A donor in an anisotropic sheet and a parabolic channel

The masses along x and y are 1 and 2. In effective atomic units H = ½p_x² + 0.25p_y² + (1/64)y² − 1/r. Enclose E, the lowest level with even parity under x → −x and even parity under y → −y, in the 2D continuum.

Bounds are rounded outwards (lower ones down, upper ones up), and each ε up to which W ≥ 0 is proved is rounded down. Gaps and percentages come from the printed numbers.

Without the attraction the spectrum starts at E₀ = 0.0625, the zero-point energy of the well.

Lowering every inverse mass to 0.5 and dropping the harmonic term leaves a Coulomb level with n = 1/2, so E ≥ −1/(2·0.5·0.5²) ≥ −4.000. From above, the trial function e^(−λr) with n, abs(m) = 1/2, 0 has ⟨H⟩ = 0.375λ² − 2λ + (3/256)/λ², and λ = 2.7 gives E ≤ −2.664.

To prove E ≥ ε, show that H − ε has no negative eigenvalue. For a share t of the kinetic energy, write H − ε = [t(p² + λ²)/2 − 1/r] + W. The bracket is diagonal in the Sturmians, which are Coulomb functions with the common exponent λ and ⟨1/r⟩ = 1. Its entries are tλn − 1, with n = radial nodes + |m| + ½, so only the first few are negative. W is a sum of squares ‖Xψ‖². Projecting each Xψ on a few Sturmians can only lower it, and leaves a finite matrix (Bazley–Fox).

Take t = 0.5, λ = 3.5 and ε = −3.063, so that W = 0.25p_x² + 0.015625y² + 0.0005. Drop the last term, which is positive. Let c₁ to c₈ be ψ's coefficients on (n, abs(m)) = (1/2, 0), (3/2, 0), (5/2, 0), (5/2, 2), (7/2, 0), (7/2, 2), (9/2, 0), (9/2, 2). The bracket is nonnegative on all others, and on these it gives
  −0.125c₁² + 1.625c₂² + 3.375c₃² + 3.375c₄² + 5.125c₅² + 5.125c₆² + 6.875c₇² + 6.875c₈².
Projected on n ≤ 5/2, the term in p_x² adds
  0.1823(c₁ + (3/5)c₂ − c₃ − √3 c₄ − (3/5)c₅ − (√15/5)c₆)²
  + 0.2625(c₂ − c₅ − (√15/3)c₆)².
The term in y² adds
  1.367e-4(c₁ − 3c₂ + 3c₃ − (5√3/3)c₄ − c₅ + (√15/3)c₆)²
  + 5.466e-4(c₂ − 3c₃ + (5√3/6)c₄ + 3c₅ − (2√15/3)c₆ − c₇ + (√5/2)c₈)².
The sum has the diagonal 0.0574, 1.95, 3.56, 3.92, 5.46, 5.68, 6.88, 6.88. Eliminating c₈ down to c₁ gives the pivots 6.88, 6.88, 5.68, 5.43, 3.91, 3.53, 1.90, 0.018. With no negative pivots, E ≥ −3.063.

Now every square is projected on n ≤ N + 1 and abs(m) ≤ max abs(m) + 1. The upper bound is Rayleigh–Ritz's on n ≤ N, with its own λ, and both are checked in interval arithmetic.
N | max abs(m) | functions | λ | t | lower | upper | gap/binding | seconds, given λ
1/2 | 0 | 1 | 3.5 | 0.49 | −3.10 | −2.66 | 0.15 | 0.05
3/2 | 1 | 2 | 3.5 | 0.48 | −2.98 | −2.66 | 0.11 | 0.04
5/2 | 2 | 4 | 3.5 | 0.47 | −2.91 | −2.775 | 0.047 | 0.04
9/2 | 4 | 9 | 3.5 | 0.46 | −2.848 | −2.7897 | 0.020 | 0.04
13/2 | 6 | 16 | 3.5 | 0.46 | −2.825 | −2.7925 | 0.011 | 0.05
19/2 | 9 | 30 | 3.5 | 0.45 | −2.812 | −2.7934 | 0.0065 | 0.05
27/2 | 13 | 56 | 3.5 | 0.45 | −2.8036 | −2.79385 | 0.0034 | 0.05
39/2 | 17 | 108 | 3.5 | 0.45 | −2.7990 | −2.79399 | 0.0018 | 0.08
55/2 | 21 | 198 | 3.5 | 0.45 | −2.7967 | −2.79403 | 9.3e-4 | 0.1
79/2 | 27 | 378 | 3.5 | 0.45 | −2.7954 | −2.79404 | 4.8e-4 | 0.3
109/2 | 35 | 684 | 3.5 | 0.45 | −2.79476 | −2.79404 | 2.5e-4 | 1
The binding energy obeys 2.85654 ≤ E₀ − E ≤ 2.85726, and relative gaps use its lower end. The earlier lower bounds fall short of the best upper one by 42% (heaviest mass) and 9.4% (the worked projection).

At N = 55/2 and ε = −2.7967, W = 0.275p_x² + 0.025|p_y − 0.25iy|² + 0.0140625y² + 0.0467. Without the term in p_x², the bound is −4.3; without |p_y − 0.25iy|², the bound is −2.94; without y², the bound is −2.7977.

Keeping only the lowest angular momenta, at N = 55/2 and the same λ, with t searched afresh:
max abs(m) | its weight in ψ at N = 109/2 (uncertified) | lower | upper
0 | 0.9844 | −2.822 | −2.66
2 | 0.0153 | −2.7973 | −2.7910
4 | 2.2e-4 | −2.7967 | −2.79396
6 | 3.8e-6 | −2.7967 | −2.79402
8 | 7.3e-8 | −2.7967 | −2.79403

At N = 55/2 and λ = 3.5, a small t leaves more Sturmians with tλn < 1, and a large t makes W ≥ 0 fail sooner:
t | 1/(tλ) | W ≥ 0 is proved up to ε = | lower
0.05 | 5.71 | −0.250 | −2.884
0.1 | 2.86 | −0.563 | −2.826
0.2 | 1.43 | −1.188 | −2.806
0.45 | 0.635 | −2.750 | −2.7967
0.47 | 0.608 | −2.875 | −2.8751

The best Ritz function's moments (uncertified), with the first trial's in brackets, are ⟨1/r⟩ ≈ 5.59 (5.40), ⟨x²⟩ ≈ 0.127 (0.103), ⟨y²⟩ ≈ 0.0706 (0.103), ⟨p_x²⟩ ≈ 2.99 (3.65) and ⟨p_y²⟩ ≈ 5.22 (3.65).

Other levels, bounded the same way:
sector | level | lower | upper | level − E ≥ | ≤
odd in x, even in y | 1 | −0.2426 | −0.2424 | 2.5514 | 2.5524

Varying the coefficient of y²:
coefficient of y² | E₀ | binding at least | at most
0.0025 | 0.025 | 2.8199 | 2.8214
0.01 | 0.05 | 2.8444 | 2.8459
1/64 | 0.0625 | 2.8565 | 2.8573
0.04 | 0.1 | 2.8923 | 2.8938